A ladder of bounds on the lowest ¹A₁, ³B₁ and ¹B₁ levels of He₂H₃⁵⁺ (centred tetrahedron, R = 1.5 bohr)

Two electrons move in the continuum around fixed nuclei: He(1), He(2), H(2) and H(3) form a regular tetrahedron, at a distance R from H(1) at its centre, where R = 1.5. In atomic units Ĥ = h₁ + h₂ + 1/r₁₂, with h = −∇²/2 − 1/r_H(1) − 2/r_He(1) − 2/r_He(2) − 1/r_H(2) − 1/r_H(3). Energies omit the nuclear repulsion, 2·1/1.5 + 2·2/1.5 + 1/2.4495 + 4·2/2.4495 + 4/2.4495 ≈ 9.307. The point group is C2v, with H(1) at (0, 0, −0.25), He(1) at (1.22, 0, 0.62) and H(2) at (0, −1.22, −1.11) and the others placed by symmetry. In each of the sectors ¹A₁ (totally symmetric), ³B₁ (transforming like x) and ¹B₁, the levels are E₀ ≤ E₁ ≤ …, with each multiplet counted once. Enclose E₀.

Bounds are rounded outwards (lower ones and ρ down, upper ones up). Percentage gaps come from the printed numbers.

The simplest bound unites the centres. With the hydrogen-like g_A = −∇²/2 − 7/r_A, h = (1/7)g_H(1) + (2/7)g_He(1) + (2/7)g_He(2) + (1/7)g_H(2) + (1/7)g_H(3), so dropping the repulsion and filling each g's shells gives at least −49 for singlets (1s²) and −30.625 for triplets (1s 2s). The states of h below −1.21 are counted by the eigenvalues above 1 of its Birman–Schwinger kernel. Expanding that in 1925 Sturmians, with a bound on the rest, shows that eigenvalue number 27 is at most 0.979, so there are only 26: 11×a₁ + 6×b₁ + 6×b₂ + 3×a₂. Gaussian orbitals |i⟩ approximate those, and 3×b₁ + 4×a₁ + b₂ + a₂ more allow for correlation. Bounds on their residuals prove h ≥ Σ eᵢ|i⟩⟨i| − 1.21(1 − P), where P projects on all 35. These are the main ones used below, with their radius about the centre of charge, their mean inverse distance from each kind of centre (which shows where they sit) and their e:

orbital | √⟨r²⟩ | ⟨1/r_H(1)⟩ | ⟨1/r_He(1)⟩ | ⟨1/r_H(2)⟩ | e
1a₁ | 1.26 | 1.04 | 1.01 | 0.51 | −4.668
1b₁ | 1.51 | 0.69 | 1.27 | 0.42 | −4.218
2a₁ | 1.48 | 1.06 | 0.79 | 0.68 | −3.558
3a₁ | 1.8 | 0.83 | 0.65 | 0.55 | −2.694
2b₁ | 2.0 | 0.64 | 0.57 | 0.52 | −2.378

¹A₁ has 15·16/2 (a₁⊗a₁) + 9·10/2 (b₁⊗b₁) + 7·8/2 (b₂⊗b₂) + 4·5/2 (a₂⊗a₂) = 203 configurations. ³B₁ has 15·9 (a₁⊗b₁) + 7·4 (b₂⊗a₂) = 163 configurations. ¹B₁ has 15·9 (a₁⊗b₁) + 7·4 (b₂⊗a₂) = 163 configurations. Without repulsion a configuration has its bare energy, the sum of its e. A state with an electron outside P is only known to lie above −4.668 − 1.21 = −5.878, a ceiling on every bound from these orbitals. Bazley's projection restores part of the repulsion: by Cauchy–Schwarz, 1/r₁₂ is at least the operator that is (Q r₁₂ Q)⁻¹ on a set Q of configurations and 0 elsewhere, so that replacement lowers every level.

Alone in Q, a configuration is lifted by 1/⟨r₁₂⟩, which is less than its true ⟨1/r₁₂⟩, while the others stay at their bare energies. The lowest few are:

sector | configuration | bare | ⟨r₁₂⟩ | bare + 1/⟨r₁₂⟩ | ⟨1/r₁₂⟩
¹A₁ | (1a₁)² | −4.668 − 4.668 = −9.336 | 1.583 | −8.70 | 0.843
¹A₁ | (1b₁)² | −4.218 − 4.218 = −8.436 | 1.770 | −7.87 | 0.890
¹A₁ | 1a₁ 2a₁ | −4.668 − 3.558 = −8.226 | 1.648 | −7.62 | 0.856
¹A₁ | 1a₁ 3a₁ | −4.668 − 2.694 = −7.362 | 1.981 | −6.86 | 0.741
³B₁ | 1a₁ 1b₁ | −4.668 − 4.218 = −8.886 | 2.214 | −8.43 | 0.502
³B₁ | 1b₁ 2a₁ | −4.218 − 3.558 = −7.776 | 2.206 | −7.32 | 0.516
³B₁ | 1a₁ 2b₁ | −4.668 − 2.378 = −7.046 | 2.255 | −6.60 | 0.520
³B₁ | 1b₁ 3a₁ | −4.218 − 2.694 = −6.912 | 2.337 | −6.48 | 0.535
¹B₁ | 1a₁ 1b₁ | −4.668 − 4.218 = −8.886 | 1.216 | −8.06 | 1.12
¹B₁ | 1b₁ 2a₁ | −4.218 − 3.558 = −7.776 | 1.815 | −7.23 | 0.796
¹B₁ | 1a₁ 2b₁ | −4.668 − 2.378 = −7.046 | 2.204 | −6.59 | 0.601
¹B₁ | 1b₁ 3a₁ | −4.218 − 2.694 = −6.912 | 2.060 | −6.43 | 0.667

With Q made of all configurations of the lowest orbitals (49 s in all), each sector's first two levels are bounded as follows:

orbitals | size of Q in ¹A₁ | E₀ ≥ | E₁ ≥ | size of Q in ³B₁ | E₀ ≥ | E₁ ≥ | size of Q in ¹B₁ | E₀ ≥ | E₁ ≥
1 | 1 | −8.705 | −8.436 | 0 | −8.886 | −7.776 | 0 | −8.886 | −7.776
2 | 2 | −8.687 | −8.226 | 1 | −8.435 | −7.776 | 1 | −8.064 | −7.776
3 | 4 | −8.681 | −7.824 | 2 | −8.431 | −7.315 | 2 | −8.048 | −7.156
4 | 5 | −8.678 | −7.822 | 2 | −8.431 | −7.315 | 2 | −8.048 | −7.156
6 | 12 | −8.659 | −7.805 | 4 | −8.417 | −7.312 | 4 | −8.040 | −7.147
9 | 17 | −8.657 | −7.803 | 10 | −8.415 | −7.306 | 10 | −8.033 | −7.136
13 | 38 | −8.653 | −7.792 | 23 | −8.411 | −7.295 | 23 | −8.015 | −7.122
26 | 114 | −8.649 | −7.787 | 84 | −8.409 | −7.292 | 84 | −8.009 | −7.115
30 | 154 | −8.644 | −7.777 | 122 | −8.405 | −7.283 | 122 | −7.988 | −7.101
35 | 203 | −8.639 | −7.769 | 163 | −8.403 | −7.280 | 163 | −7.972 | −7.088

For a normalized ψ of K symmetrized correlated Gaussians, λ = ⟨Ĥ⟩ is an upper bound and r = (Ĥ − λ)ψ is the residual. If λ < ρ ≤ E₁, then (Ĥ − E₀)(Ĥ − ρ) ≥ 0, which gives Temple's E₀ ≥ λ − ‖r‖²/(ρ − λ). Even with half its kinetic energy, h is certified to stay above −7.6. So with T the electrons' kinetic energy and any s > 0, Ĥ + c ≥ (T + s)/2 for c = 15.2 + s/2. Dividing the product by Ĥ + c discounts the residual's short wavelengths, and gives the weighted bound E₀ ≥ λ − μ(ρ + c)/(ρ − λ) for a certified μ ≥ 2⟨r|(T + s)⁻¹|r⟩. Both norms are rounded up far enough to cover the rounding of λ.

¹A₁ has ρ = −7.769, s = 2 and c = 16.2:

K | λ | ‖r‖² | μ | Temple's bound | weighted bound | seconds
2 | −8.431 | 6.51 | 0.313 | −18.27 | −12.418 | 0.2
4 | −8.531 | 5.40 | 0.164 | −15.62 | −10.346 | 0.4
8 | −8.589 | 3.83 | 0.0563 | −13.26 | −9.168 | 0.9
16 | −8.608 | 2.09 | 0.0144 | −11.10 | −8.753 | 2.0
32 | −8.6134 | 0.962 | 0.00281 | −9.76 | −8.6415 | 5.2
64 | −8.61450 | 0.485 | 0.000386 | −9.189 | −8.61835 | 16
128 | −8.614623 | 0.167 | 4.65×10⁻⁵ | −8.813 | −8.615087 | 53

In the last row ρ − λ = 0.845623, so the weighted bound subtracts 4.65×10⁻⁵·8.431/0.845623 ≤ 0.000464.

³B₁ has ρ = −7.28, s = 5 and c = 17.7:

K | λ | ‖r‖² | μ | Temple's bound | weighted bound | seconds
2 | −8.257 | 8.19 | 0.204 | −16.64 | −10.433 | 0.1
4 | −8.336 | 5.76 | 0.0874 | −13.80 | −9.199 | 0.3
8 | −8.379 | 3.54 | 0.0222 | −11.61 | −8.590 | 0.7
16 | −8.3890 | 2.26 | 0.00604 | −10.43 | −8.4458 | 1.6
32 | −8.39166 | 0.978 | 0.00101 | −9.272 | −8.40113 | 3.9
64 | −8.39206 | 0.377 | 0.000124 | −8.732 | −8.39323 | 14
128 | −8.392113 | 0.185 | 1.72×10⁻⁵ | −8.559 | −8.392275 | 58

In the last row ρ − λ = 1.112113, so the weighted bound subtracts 1.72×10⁻⁵·10.42/1.112113 ≤ 0.000162.

¹B₁ has ρ = −7.088, s = 5 and c = 17.7:

K | λ | ‖r‖² | μ | Temple's bound | weighted bound | seconds
2 | −7.765 | 6.38 | 0.208 | −17.19 | −11.026 | 0.2
4 | −7.846 | 4.74 | 0.0959 | −14.10 | −9.189 | 0.5
8 | −7.894 | 3.41 | 0.0474 | −12.13 | −8.519 | 0.9
16 | −7.914 | 2.13 | 0.0131 | −10.50 | −8.083 | 1.8
32 | −7.9196 | 1.15 | 0.00239 | −9.31 | −7.9501 | 4.3
64 | −7.92065 | 0.446 | 0.000317 | −8.457 | −7.92470 | 14
128 | −7.920769 | 0.219 | 4.11×10⁻⁵ | −8.184 | −7.921293 | 52

In the last row ρ − λ = 0.832769, so the weighted bound subtracts 4.11×10⁻⁵·10.612/0.832769 ≤ 0.000524.

Here are the lower bounds together. In brackets is each one's gap to the best upper bound, relative to the ionization energy (the ion's ground energy, from a separate trial function, less this level's upper bound: −4.665 + 8.614 = 3.949 for ¹A₁, −4.665 + 8.392 = 3.727 for ³B₁, −4.665 + 7.920 = 3.255 for ¹B₁).

method | ¹A₁ | ³B₁ | ¹B₁
united centres | −49 (1023%) | −30.625 (597%) | −49 (1262%)
bare | −9.336 (18%) | −8.886 (13%) | −8.886 (30%)
Bazley, one configuration | −8.705 (2.3%) | −8.435 (1.2%) | −8.064 (4.4%)
Bazley, 35 orbitals | −8.639 (0.62%) | −8.403 (0.29%) | −7.972 (1.6%)
Temple | −8.813 (5.0%) | −8.559 (4.5%) | −8.184 (8.1%)
weighted | −8.615087 (0.012%) | −8.392275 (0.0043%) | −7.921293 (0.016%)
E₀ ∈ | [−8.615087, −8.614623] | [−8.392275, −8.392113] | [−7.921293, −7.920769]

³B₁ − ¹A₁ is in [0.222348, 0.222974], and the first row whose bound on ³B₁ proves that order is "Bazley, one configuration". ¹B₁ − ¹A₁ is in [0.693330, 0.694318], and the first row whose bound on ¹B₁ proves that order is "Bazley, one configuration". Adding at least 9.307 for the centres puts ¹A₁ above 0.691, at least 4.691 above separated ground-state He⁺ + He⁺ + H⁺ + H⁺ + H⁺ (−2 − 2 = −4). Adding at least 9.307 for the centres puts ³B₁ above 0.914, at least 4.914 above separated ground-state He⁺ + He⁺ + H⁺ + H⁺ + H⁺. The lowest triplet is ³B₁, as the same methods give ³A₁ ≥ −7.687, ³B₂ ≥ −7.230 and ³A₂ ≥ −6.807. The last trial functions have these means, which are not bounds (Σ runs over the electrons, and equivalent centres are averaged):

state | kinetic energy | r₁₂ | 1/r₁₂ | Σ1/r_H(1) | Σ1/r_He(1) | Σ1/r_H(2)
¹A₁ | 2.978 | 1.97 | 0.620 | 1.917 | 2.077 | 0.993
³B₁ | 3.864 | 2.31 | 0.474 | 1.653 | 2.312 | 0.915
¹B₁ | 3.297 | 1.58 | 0.818 | 1.895 | 2.029 | 1.013